Pairing of 41 active spin-½ fermions in momentum shells of a periodic square: quasi-spin bounds

Above six frozen levels, the model keeps five levels at ε = 0, 1, 4, 7, 8 (in model units), with room for 4, 8, 8, 4, 8 time-reversed pairs. Of the 41 spin-½ fermions, one in level 4 stays unpaired (seniority 1), and its fixed energy 7 is left out. With p_j pairs in level j, and S₊ = Σ S_j₊ creating a pair in any state,
H = 2 p₂ + 8 p₃ + 14 p₄ + 16 p₅ − G S₊S₋, G = 0.4.
Bound the lowest energy E in this sector.

Bounds are rounded outwards (lower ones down, upper ones up), and the terms that go into them to the safe side. Gaps come from the printed numbers, unless stated otherwise.

Blocking leaves Ω = 4, 8, 8, 3, 8 places for 20 pairs. The levels are quasi-spins 2, 4, 4, 3/2, 4, with S_j₊S_j₋ = p_j(Ω_j − p_j + 1). The Fermi sea p = (4, 8, 8, 0, 0) gives E ≤ 80 − 0.4·(4·1 + 8·1 + 8·1) = 72. The total quasi-spin is ≤ 31/2, so its Casimir gives S₊S₋ ≤ 20·12 = 240 and E ≥ 80 − 0.4·240 = −16. The state φ that attains 240 fills each level to 20/31, and has energy (20/31)·250 − 96 ≤ 65.30.

Schur complement. The state φ draws 20 of 31 places without replacement, so its energy variance is (20·11/30)·[3180/31 − (250/31)²] ≤ 275.325. Orthogonal to φ the quasi-spin is ≤ 29/2, so S₊S₋ ≤ 19·11 and H ≥ 80 − 0.4·209 = −3.6. With φ's energy rounded down, the lower root of (65.29 − E)(−3.6 − E) = 275.325 gives E ≥ −7.39.

Cauchy–Schwarz. Here the hole ordering S₊S₋ = S₋S₊ + 9 does better. With weights w = 0.11, 0.2, 0.26, 0.13, 0.3 of sum 1, S₋S₊ ≤ Σ S_j₋S_j₊/w_j, so H ≥ Σ f_j(p_j) − 3.6 with convex f_j:
f₁ = −(0.4/0.11)(p + 1)(4 − p), increments −7.27, 0, 7.27, 14.55
f₂ = 2 p − (0.4/0.2)(p + 1)(8 − p), increments −10.00, −6.00, −2.00, 2.00, 6.00, 10.00, 14.00, 18.00
f₃ = 8 p − (0.4/0.26)(p + 1)(8 − p), increments −1.23, 1.85, 4.92, 8.00, 11.08, 14.15, 17.23, 20.31
f₄ = 14 p − (0.4/0.13)(p + 1)(3 − p), increments 10.92, 17.08, 23.23
f₅ = 16 p − (0.4/0.3)(p + 1)(8 − p), increments 8.00, 10.67, 13.33, 16.00, 18.67, 21.33, 24.00, 26.67
The 20 smallest increments end at 14.15 (next: 14.55) and give p = (3, 7, 6, 1, 3), so E ≥ −14.546 − 2 + 26.461 + 1.692 + 21.333 − 3.6 ≥ 29.34.

Barta. No off-diagonal element of H is positive, so E is at least the least local energy Hψ/ψ of any ψ > 0. With the amplitude Π x_j^p_j on each placement of the 20 pairs, Hψ/ψ = Σ 2ε_j p_j − G[20 + (Σ p_j/x_j)(Σ (Ω_j − p_j) x_j)]. For x = 1, 0.904, 0.657, 0.332, 0.33, the five lowest of the 795 fillings p and the highest are
(4, 5, 0, 3, 8): 180 − 0.4·(20 + 42.81·7.968) ≥ 35.55
(3, 6, 0, 3, 8): 182 − 0.4·(20 + 42.916·8.064) ≥ 35.57
(1, 8, 0, 3, 8): 186 − 0.4·(20 + 43.129·8.256) ≥ 35.57
(2, 7, 0, 3, 8): 184 − 0.4·(20 + 43.022·8.16) ≥ 35.57
(4, 8, 5, 3, 0): 98 − 0.4·(20 + 29.497·4.611) ≥ 35.59
(0, 6, 8, 0, 6): 172 − 0.4·(20 + 36.996·7.464) ≥ 53.54
So E ≥ 35.55.

Two-level pieces. Write H as a sum of four pieces, each with one step of the spectrum and a share of G, so that E is at least the sum of their minima. With q pairs above level k, a piece is tridiagonal in q, for two quasi-spins that Perron–Frobenius makes maximal.
k | piece | quasi-spins | q | lowest ≥
1 | 2 q − 0.004 S₊S₋ | 2, 27/2 | 16 to 20 | 31.210
2 | 6 q − 0.148 S₊S₋ | 6, 19/2 | 8 to 19 | 26.568
3 | 6 q − 0.188 S₊S₋ | 10, 11/2 | 0 to 11 | −13.616
4 | 2 q − 0.06 S₊S₋ | 23/2, 4 | 0 to 8 | −7.383
Piece 1 has diagonal (31.216, 33.228, 35.256, 37.3, 39.36) and off-diagonal −0.004·(√748, √1080, √1026, √640). Shifted by −31.210, its pivots are 0.00600, 0.0233, 3.31, 6.09, 8.1 > 0.
Summing all four, E ≥ 36.77.

The projected BCS state (S₁₊ + 0.88 S₂₊ + 0.56 S₃₊ + 0.32 S₄₊ + 0.26 S₅₊)²⁰|blocked⟩/20! has a squared norm of about 0.0298, the t²⁰ coefficient of (1 + t)⁴ (1 + 0.7744 t)⁸ (1 + 0.3136 t)⁸ (1 + 0.1024 t)³ (1 + 0.0676 t)⁸. It has ⟨p⟩ ≈ 3.55, 6.88, 5.66, 1.29, 2.62 and, from unrounded values, Σ 2ε_j⟨p_j⟩ ≤ 118.9653 and ⟨S₊S₋⟩ ≥ 188.4144, so E ≤ 118.9653 − 0.4·188.4144 ≤ 43.600. Barta's least and greatest local energies Hψ/ψ for a converged ψ > 0 (795 components, 30 ms) give 43.559 ≤ E ≤ 43.560, with ⟨p⟩ ≈ 3.55, 6.88, 5.65, 1.27, 2.65. That upper bound is a gain of 28.44 on the sea, of which this projected state misses 0.14%.

The column G = 0.4 gives the gap from each lower bound above to 43.560, as a share of that gain. The other two use their own gains, and retuned, unrounded bounds.
method | G = 0.1 | G = 0.4 | G = 1.6 | time
Casimir | 6908% | 209% | 27% | <1 ms
Schur | 6996% | 179% | 12% | <1 ms
Cauchy–Schwarz | 421% | 50% | 23% | 60 ms
Barta | 679% | 28% | 0.92% | 90 ms
two-level pieces | 165% | 24% | 0.85% | 70 ms